Conditions for an energy difference from 2-RDM bounds: 8 electrons in 6 orbitals of the molecule O=CNO

The molecule CH₃NO₂ (SMILES O=CNO, with its heavy atoms numbered from the left). It lies in the xy plane. Bond lengths in Å: O1–C 1.21; C–N 1.34. We keep 8 electrons in 6 atom-centred combinations of RHF/cc-pVDZ orbitals, and freeze the other 24. They are 1 = sp(C→N), 2 = sp(N→C), 3 = pz(O1), 4 = pz(C), 5 = pz(N), 6 = p(O1).

H = Σ h_pq E_pq + ½ Σ (pq|rs)(E_pq E_rs − δ_qr E_ps), where E_pq = a_p†a_q + b_p†b_q, and a and b annihilate up and down electrons. Our bounds are for this finite model, defined by these rounded integrals, with h_pq = h_qp, (pq|rs) = (qp|rs) = (rs|pq) and all others zero. Repulsion integrals under 2 were replaced by their mean field. All energies are in millihartree.
h11 = −3481, h22 = −3787, h33 = −3520, h44 = −3176, h55 = −3217, h66 = −3505, h12 = −618, h16 = −112, h26 = 4, h34 = −128, h35 = −20, h45 = −116
(11|11) = 814, (11|22) = 572, (11|33) = 359, (11|44) = 631, (11|55) = 429, (11|66) = 366, (22|22) = 991, (22|33) = 263, (22|44) = 420, (22|55) = 720, (22|66) = 270, (33|33) = 802, (33|44) = 377, (33|55) = 230, (33|66) = 702, (44|44) = 642, (44|55) = 345, (44|66) = 368, (55|55) = 707, (55|66) = 233, (66|66) = 758
(12|12) = 18, (13|13) = 2, (14|14) = 68, (15|15) = 6, (16|16) = 6, (24|24) = 2, (25|25) = 88, (34|34) = 7, (36|36) = 39, (45|45) = 6, (46|46) = 2
(11|12) = 28, (11|16) = −21, (11|26) = −3, (11|34) = −12, (11|45) = 2, (22|12) = 22, (22|16) = −18, (22|26) = 10, (22|34) = −10, (22|35) = 10, (22|45) = 2, (33|12) = −6, (33|26) = 12, (33|34) = −8, (33|35) = 9, (33|45) = −9, (44|12) = 3, (44|16) = −8, (44|26) = −3, (44|34) = −5, (44|45) = −8, (55|12) = 3, (55|16) = −11, (55|26) = 7, (55|34) = −7, (55|35) = 9, (55|45) = −5, (66|12) = −6, (66|26) = 13, (66|34) = −7, (66|35) = 8, (66|45) = −8
(12|16) = −3, (12|45) = 7, (13|14) = −6, (13|25) = −2, (14|15) = 12, (14|24) = 3, (14|25) = 22, (14|36) = 4, (14|46) = −4, (15|24) = 3, (15|25) = 9, (16|34) = 4, (23|25) = 2, (24|25) = 6

Let Δ be the energy of the lowest doublet with 7 electrons less that of the lowest singlet with 8, which is an ionization energy within these orbitals. The difference of two lower bounds only estimates Δ. A rigorous window takes each lower bound against the other state's upper bound, so its width is the sum of the two gaps. Which conditions narrow it? The variational 2-RDM (two-electron reduced density matrix) lower bound, or bootstrap, is a semidefinite program. Its unknowns are the one- and two-body moments (expectation values), and it minimizes ⟨H⟩ under conditions that the true state meets. The moments that it finds, the minimizer, need not be those of any state. They can be taken real, and averaged over spin rotations and the changes of orbitals' signs that leave H unchanged. For an open shell, averaging over rotations makes the program smaller but the bound weaker. We start with the sum rules ⟨N⟩ = 8, ⟨E_pq N⟩ = 8⟨E_pq⟩ and ⟨S²⟩ = 0 for the singlet, or ⟨N⟩ = 7, ⟨E_pq N⟩ = 7⟨E_pq⟩ and ⟨S²⟩ = ¾ for the doublet, and with ⟨O†O⟩ ≥ 0 for every O that removes two electrons (the P condition), adds two (Q) or moves one (G). At each step we try further conditions, going on to larger ones, up to a limit, if none gains much. We shortlist them by their results, and from that list keep for both states the cheapest that narrows the window at least two thirds as much as the best. Where a cost differs between the states we give the larger.

For orbital 1, say, α1 = a1†a1, β1 = b1†b1, α1′ = 1 − α1, n1 = E11, m1 = 2 − n1, q1 = n1 − 1, S1 is its spin, and z1 and s1 project on zero and single occupation. Numbers are computed in floating point unless they are called proved. Proved bounds are rounded outwards. Unproved energies and gains can be off by 1 in their last digit, as we round them so that they add up. Working uses the printed numbers, an expectation value given without working uses the unrounded moments, and a 0 may be a small number rounded.

The upper bounds come from trial states. Their main configurations are given as the number of electrons in each orbital, with their weights rounded down.
With 8 electrons, the lowest singlet eigenvector is at −17212.642, with 111122 19.6%, 112022 16.1%, 021122 10.4%, 112112 8.2%, 022022 7.9%, 022112 6.6%.
With 7 electrons, the lowest doublet eigenvector is at −16812.700, with 111112 27.8%, 021112 20.2%, 111022 9.2%, 112012 6.0%, 201112 5.5%, 022012 4.1%.
They put Δ at 399.942.

Step 1. P, Q and G leave gaps of 1.057 and 12.359. So the difference of the two lower bounds has an error of −11.302, and the window on Δ has width 13.416.

We look at the singlet. We show a few of the moments, rounded, in units of 10⁻⁴. We mostly pick ones that differ a lot from the trial state's, or that a test below depends on.
moment | meaning | trial state | minimizer
S1·S2 | spin correlation of sp(C→N) and sp(N→C) | −3742 | −3762
S1·S3 | spin correlation of sp(C→N) and pz(O1) | −32 | −73
S1·S4 | spin correlation of sp(C→N) and pz(C) | 86 | 124
S2·S3 | spin correlation of sp(N→C) and pz(O1) | 26 | 64
S2·S4 | spin correlation of sp(N→C) and pz(C) | −92 | −132
E16 | an electron from p(O1) to sp(C→N) | 2801 | 2807
E25² | a pair from pz(N) to sp(N→C) | −103 | −117
Against the trial state, the minimizer changes the terms of H that move no electrons by −2.09. Among the others, it saves most on moving an electron from p(O1) to sp(C→N) (−0.18), then a pair from pz(N) to sp(N→C) (−0.12), then an electron from p(O1) to sp(N→C) (−0.07).

To find the numbered tests, we scan thousands of simple inequalities at the minimizer, and pick a few that it breaks, favouring short ones with a large estimated gain.

(1) An odd number of electrons in sp(C→N), sp(N→C), pz(C) and p(O1) leaves a net spin. With Y = q1 + q2 − q4 − m6 and T = S1 + S2 + S4 + S6, Y + 2Tz is odd, so its square is at least 1, and averaging over rotations gives 3Y² + 4T² ≥ 3.
⟨Y²⟩ = ⟨3 + m6 − s1 − s2 − s4 + 2 z6 + 2 q1q2 − 2 q1q4 − 2 q1m6 − 2 q2q4 − 2 q2m6 + 2 q4m6⟩ = 30000 + 732 − 5430 − 5333 − 5605 + 2(6) + 2(−4249) − 2(−178) − 2(324) − 2(−35) − 2(416) + 2(−221) = 4382
⟨T²⟩ = ⟨¾ s1 + ¾ s2 + ¾ s4 + ¾ s6 + 2 S1·S2 + 2 S1·S4 + 2 S1·S6 + 2 S2·S4 + 2 S2·S6 + 2 S4·S6⟩ = ¾(5430) + ¾(5333) + ¾(5605) + ¾(720) + 2(−3762) + 2(124) + 2(−305) + 2(−132) + 2(−233) + 2(2) = 4204
⟨3Y² + 4T² − 3⟩ = 3(4382) + 4(4204) − 30000 = −38, which is impossible. The trial state gives 74. Mixing in 38/112 ≈ 34% of the trial state would repair it, so alone it can close at most that much of the gap.

We look at the doublet.
moment | meaning | trial state | minimizer
m6 | holes in p(O1) | 698 | 1077
q3 | excess electrons in pz(O1) | 739 | 972
S2·S5 | spin correlation of sp(N→C) and pz(N) | 192 | 310
S3·S4 | spin correlation of pz(O1) and pz(C) | −3007 | −3151
E16 | an electron from p(O1) to sp(C→N) | 2796 | 2879
Against the trial state, the minimizer changes the terms of H that move no electrons by −14.24. Among the others, it saves most on moving an electron from p(O1) to sp(C→N) (−2.30), then an electron from pz(O1) to pz(C) (−1.76), then a pair from sp(C→N) to pz(C) (−0.92).

(2) X = q3 + q4 + q5, the electrons in pz(O1), pz(C) and pz(N) less 3, takes integer values, so X² ≥ X.
⟨X⟩ = ⟨q3 + q4 + q5⟩ = 972 + (−2108) + 1492 = 356
⟨X²⟩ = ⟨3 − s3 − s4 − s5 + 2 q3q4 + 2 q3q5 + 2 q4q5⟩ = 30000 − 7598 − 6213 − 7575 + 2(−1832) + 2(−348) + 2(−1993) = 268
⟨½X(X − 1)⟩ = ½(268) − ½(356) = −44, which is impossible. The trial state gives 8.1.

(3) An odd number of electrons in pz(O1), pz(C) and pz(N) leaves a net spin. With Y = q3 + q4 + q5 and T = S3 + S4 + S5, Y + 2Tz is odd, so 3Y² + 4T² ≥ 3.
⟨Y²⟩ = ⟨3 − s3 − s4 − s5 + 2 q3q4 + 2 q3q5 + 2 q4q5⟩ = 30000 − 7598 − 6213 − 7575 + 2(−1832) + 2(−348) + 2(−1993) = 268
⟨T²⟩ = ⟨¾ s3 + ¾ s4 + ¾ s5 + 2 S3·S4 + 2 S3·S5 + 2 S4·S5⟩ = ¾(7598) + ¾(6213) + ¾(7575) + 2(−3151) + 2(1337) + 2(−2724) = 6963.5
⟨3Y² + 4T² − 3⟩ = 3(268) + 4(6963.5) − 30000 = −1342, which is impossible. The trial state gives 126.

Erdahl's T1 condition is ⟨O†O + OO†⟩ ≥ 0 for any sum O of products of three annihilators. The three-body terms cancel. T2 is like T1, but for products of a creator followed by two annihilators. Braces limit O to some orbitals. Three sets in braces give the orbitals for each of O's three factors. Doublet or quartet limits O to that spin. We can ask that a few orbitals have a positive reduced density matrix, with only the electron numbers and spins that the other orbitals can complete. Its higher moments are new unknowns, shared with any other condition on those orbitals.
A condition's cost is its number of Lagrange multipliers: one for an equation or inequality, and r(r + 1)/2 for each spin block with r rows, which makes 2034 for P, Q and G. Its gain is the rise in the bound when we add it and solve again.
To search for good orbitals for a type of condition, we estimate the gains of many choices for one state, solve with up to three of the most promising, and list the best for that state. Other candidates may just take the orbitals of a numbered test. In all we solve with 14 conditions, and list 7.
condition | cost | singlet's gain | doublet's gain | error | width
(1) alone | 1 | 0.004 | 0.000 | −11.306 | 13.412
(3) alone | 1 | 0.000 | 0.557 | −10.745 | 12.859
density matrix of {3,4,5} | 104 | 0.040 | 1.312 | −10.030 | 12.064
quartet T1 | 210 | 0.000 | 2.377 | −8.925 | 11.039
T1 on {1,2,5,6} | 220 | 0.019 | 1.358 | −9.963 | 12.039
quartet T2 on {1,2,5,6} | 300 | 0.005 | 1.067 | −10.240 | 12.344
T2 on {1,2,6}†{3,4,5}{3,4,5} | 423 | 0.127 | 2.332 | −9.097 | 10.957
We keep quartet T1, and the gaps become 1.057 and 9.982.

Step 2. The doublet has the larger gap.
moment | meaning | trial state | minimizer
m6 | holes in p(O1) | 698 | 954
S1·S2 | spin correlation of sp(C→N) and sp(N→C) | −3647 | −3734
S1·S6 | spin correlation of sp(C→N) and p(O1) | −303 | −342
S2·S5 | spin correlation of sp(N→C) and pz(N) | 192 | 320
E43 | an electron from pz(O1) to pz(C) | 6374 | 6436

The negative eigenvalues of the whole T1 matrix, over spin orbitals, add up to −759 in those units, with most weight on products of the orbitals 123 (16%), 124 (9%), 155 (7%) and 125 (7%). Those of T2 add up to −4153, led by 6†12 (4%), 4†13 (3%), 4†12 (3%) and 1†12 (3%).

(4) An odd number of electrons in sp(C→N), sp(N→C) and p(O1) leaves a net spin. With Y = q1 + q2 + m6 − 1 and T = S1 + S2 + S6, Y + 2Tz is odd, so 3Y² + 4T² ≥ 3.
⟨Y²⟩ = ⟨3 − 2 q1 − 2 q2 − m6 − s1 − s2 + 2 z6 + 2 q1q2 + 2 q1m6 + 2 q2m6⟩ = 30000 − 2(−1872) − 2(2587) − 954 − 5408 − 5273 + 2(13) + 2(−4299) + 2(249) + 2(444) = 9749
⟨T²⟩ = ⟨¾ s1 + ¾ s2 + ¾ s6 + 2 S1·S2 + 2 S1·S6 + 2 S2·S6⟩ = ¾(5408) + ¾(5273) + ¾(927) + 2(−3734) + 2(−342) + 2(−209) = 136
⟨3Y² + 4T² − 3⟩ = 3(9749) + 4(136) − 30000 = −209, which is impossible. The trial state gives 300. So alone it can close at most 209/509 ≈ 41% of the gap.

(5) This tests the amplitude for moving an electron from p(O1) to sp(C→N) with the T1 operators u = a1a2b3, v = a2b3a6 and w = a1b4a6, writing (u,v) for ⟨u†v + vu†⟩.
(u,u) = ⟨α1α2β3 + α1′α2′β3′⟩ = ⟨¼ + ¼ q1q2 + ¼ q1q3 + ¼ q2q3 + ⅓ S1·S2 − ⅓ S1·S3 − ⅓ S2·S3⟩ = 236
(v,v) = ⟨α2β3α6 + α2′β3′α6′⟩ = ⟨¼ + ¼ q2 + ¼ q3 + ¼ q2q3 − ¼ q2m6 − ¼ q3m6 − ⅓ S2·S3 + ⅓ S2·S6 − ⅓ S3·S6⟩ = 3101
(w,w) = ⟨α1β4α6 + α1′β4′α6′⟩ = ⟨¼ + ¼ q1 + ¼ q4 + ¼ q1q4 − ¼ q1m6 − ¼ q4m6 − ⅓ S1·S4 + ⅓ S1·S6 − ⅓ S4·S6⟩ = 1286
(u,v) = ⟨−a1†a6 + a1†a6α2 + a1†a6β3⟩ = ⟨⅙ E16q2 + ⅓ E16q3 − ⅙ E26E12 + ⅙ E36E13⟩ = 889
(u,w) = ⟨−a2†b3†b4a6⟩ = ⟨−⅙ E24E36 − ⅓ E34E26⟩ = 508
(v,w) = ⟨a1†b4†b3a2⟩ = ⟨⅓ E12E43 + ⅙ E42E13⟩ = 1441
For O = 9u − 2v − w, (O,O) = 81(236) + 4(3101) + 1286 − 36(889) − 18(508) + 4(1441) = −2578, which is impossible. The trial state gives 1151. So alone it can close at most 2578/3729 ≈ 69% of the gap.

T2′ extends T2 by letting each of its two squares add its own single annihilators, on any of the same orbitals, to O.
We solve with 22 conditions, and list 10. From a long list like this one we also drop some at random, but never the best of all for that state.
condition | cost | singlet's gain | doublet's gain | error | width
(5) alone | 1 | 0.000 | 0.554 | −8.371 | 10.485
(4) alone | 1 | 0.000 | 0.040 | −8.885 | 10.999
(5) with any coefficients | 6 | 0.000 | 0.574 | −8.351 | 10.465
T1 on {3,4,5} | 37 | 0.006 | 0.112 | −8.819 | 10.921
(4) for every choice of orbitals | 60 | 0.000 | 0.040 | −8.885 | 10.999
T2′ on {1,2}†{6}{1,2} | 115 | 0.000 | 0.119 | −8.806 | 10.920
T2 on {3,4,5}†{1,2}{2,6} | 276 | 0.055 | 1.847 | −7.133 | 9.137
T1 on {1,2,3,4,6} | 875 | 0.026 | 1.415 | −7.536 | 9.598
T2′ on {1,3,4,5}†{2}{1,2,4,6} | 898 | 0.055 | 1.604 | −7.376 | 9.380
T1 on {1,4}{1,2,5,6}{2,3,4,5} | 1126 | 0.023 | 3.099 | −5.849 | 7.917
We keep T1 on {1,4}{1,2,5,6}{2,3,4,5}, and the gaps become 1.034 and 6.883.

Step 3. The doublet has the larger gap.
moment | meaning | trial state | minimizer
m6 | holes in p(O1) | 698 | 997
q3m6 | excess electrons in pz(O1) times holes in p(O1) | 199 | 452
S1·S5 | spin correlation of sp(C→N) and pz(N) | −193 | −278
E16 | an electron from p(O1) to sp(C→N) | 2796 | 2863
E53 | an electron from pz(O1) to pz(N) | 1054 | 953

We solve with 13 conditions, and list 6.
condition | cost | singlet's gain | doublet's gain | error | width
T1 on {1,2,5,6} | 220 | 0.009 | 0.064 | −5.794 | 7.844
quartet T2 on {1,2,5,6} | 300 | 0.004 | 0.022 | −5.831 | 7.891
T2 on {1,2,6}†{3,4}{1,2,6} | 837 | 0.060 | 0.101 | −5.808 | 7.756
density matrix of {1,2,5,6} | 846 | 0.304 | 2.676 | −3.477 | 4.937
T2′ on {1,2,3,4,5,6}†{2}{1,3,4,6} | 2130 | 0.095 | 0.454 | −5.490 | 7.368
all of T1 | 2695 | 0.347 | 0.993 | −5.203 | 6.577
We keep the density matrix of {1,2,5,6}, and the gaps become 0.730 and 4.207.

Step 4. The doublet has the larger gap.
moment | meaning | trial state | minimizer
m6 | holes in p(O1) | 698 | 970
q3m6 | excess electrons in pz(O1) times holes in p(O1) | 199 | 435
S2·S4 | spin correlation of sp(N→C) and pz(C) | −145 | −212
E53 | an electron from pz(O1) to pz(N) | 1054 | 939
E54 | an electron from pz(C) to pz(N) | 6148 | 6171

We solve with 14 conditions, and list 7.
condition | cost | singlet's gain | doublet's gain | error | width
T2 on {3,4,5} | 423 | 0.007 | 0.037 | −3.447 | 4.893
quartet T2 on {1,2,3,4,5} | 1275 | 0.283 | 0.071 | −3.689 | 4.583
all of T1 | 2695 | 0.197 | 0.775 | −2.899 | 3.965
T2′ on {1,3,4,5}†{2,4,5}{2,3,4,5} | 2785 | 0.098 | 0.559 | −3.016 | 4.280
T2′ on {2,3,4,5} | 2928 | 0.184 | 0.634 | −3.027 | 4.119
quartet T2 | 4095 | 0.471 | 0.212 | −3.736 | 4.254
T2′ on {1,2,3,4,5,6}†{2,3,4,5}{2,3,4,5} | 6552 | 0.351 | 1.254 | −2.574 | 3.332
We keep T2′ on {1,2,3,4,5,6}†{2,3,4,5}{2,3,4,5}, and the gaps become 0.379 and 2.953.

Step 5. The doublet has the larger gap.
moment | meaning | trial state | minimizer
m6 | holes in p(O1) | 698 | 898
S1·S3 | spin correlation of sp(C→N) and pz(O1) | −120 | −186
S1·S4 | spin correlation of sp(C→N) and pz(C) | 136 | 192
E16 | an electron from p(O1) to sp(C→N) | 2796 | 2814
E43 | an electron from pz(O1) to pz(C) | 6374 | 6389

We solve with 4 conditions, and list 3.
condition | cost | singlet's gain | doublet's gain | error | width
density matrix of {1,2,3,6} | 846 | 0.004 | 0.561 | −2.017 | 2.767
quartet T2 | 4095 | 0.170 | 0.021 | −2.723 | 3.141
T2 on {1,2,3,4}†{1,2,3,4}{1,2,3,4,6} | 5476 | 0.007 | 0.002 | −2.579 | 3.323
We keep the density matrix of {1,2,3,6}, and the gaps become 0.375 and 2.392.

Step 6. The doublet has the larger gap.
moment | meaning | trial state | minimizer
S1·S3 | spin correlation of sp(C→N) and pz(O1) | −120 | −159
S1·S4 | spin correlation of sp(C→N) and pz(C) | 136 | 185
S2·S3 | spin correlation of sp(N→C) and pz(O1) | 112 | 151
E16 | an electron from p(O1) to sp(C→N) | 2796 | 2808
E43 | an electron from pz(O1) to pz(C) | 6374 | 6398

We solve with 5 conditions, and list 3.
condition | cost | singlet's gain | doublet's gain | error | width
density matrix of {3,4,5,6} | 846 | 0.073 | 0.811 | −1.279 | 1.883
T2 on {1,2,3,4,5}†{3,4,5}{1,3,4,5,6} | 6600 | 0.015 | 0.013 | −2.019 | 2.739
T2′ on {1,2,3,4,5}†{2,3,4}{1,3,4,5} | 7140 | 0.096 | 0.213 | −1.900 | 2.458
We keep the density matrix of {3,4,5,6}, and the gaps become 0.302 and 1.581.

For comparison, P, Q and G would leave 0.687 and 5.890 with all of T1 at a cost of 2695, or 0.037 and 0.508 with all of T2′ at a cost of 30201.

For the member of the multiplet with Sz = S, which S₊ annihilates, instead of the average over rotations, P, Q and G alone would cost 5772 and leave an energy gap of 4.724 for the doublet.

For the conditions that we kept, the Lagrange multipliers write H as a constant plus terms with nonnegative expectation values (a sum-of-squares certificate, too long to print). Rounding them and the trial states, checking in exact arithmetic and rounding the result outwards proves −17212.944 ≤ E(singlet) ≤ −17212.641 and −16814.281 ≤ E(doublet) ≤ −16812.699.
So 398.360 ≤ Δ ≤ 400.245.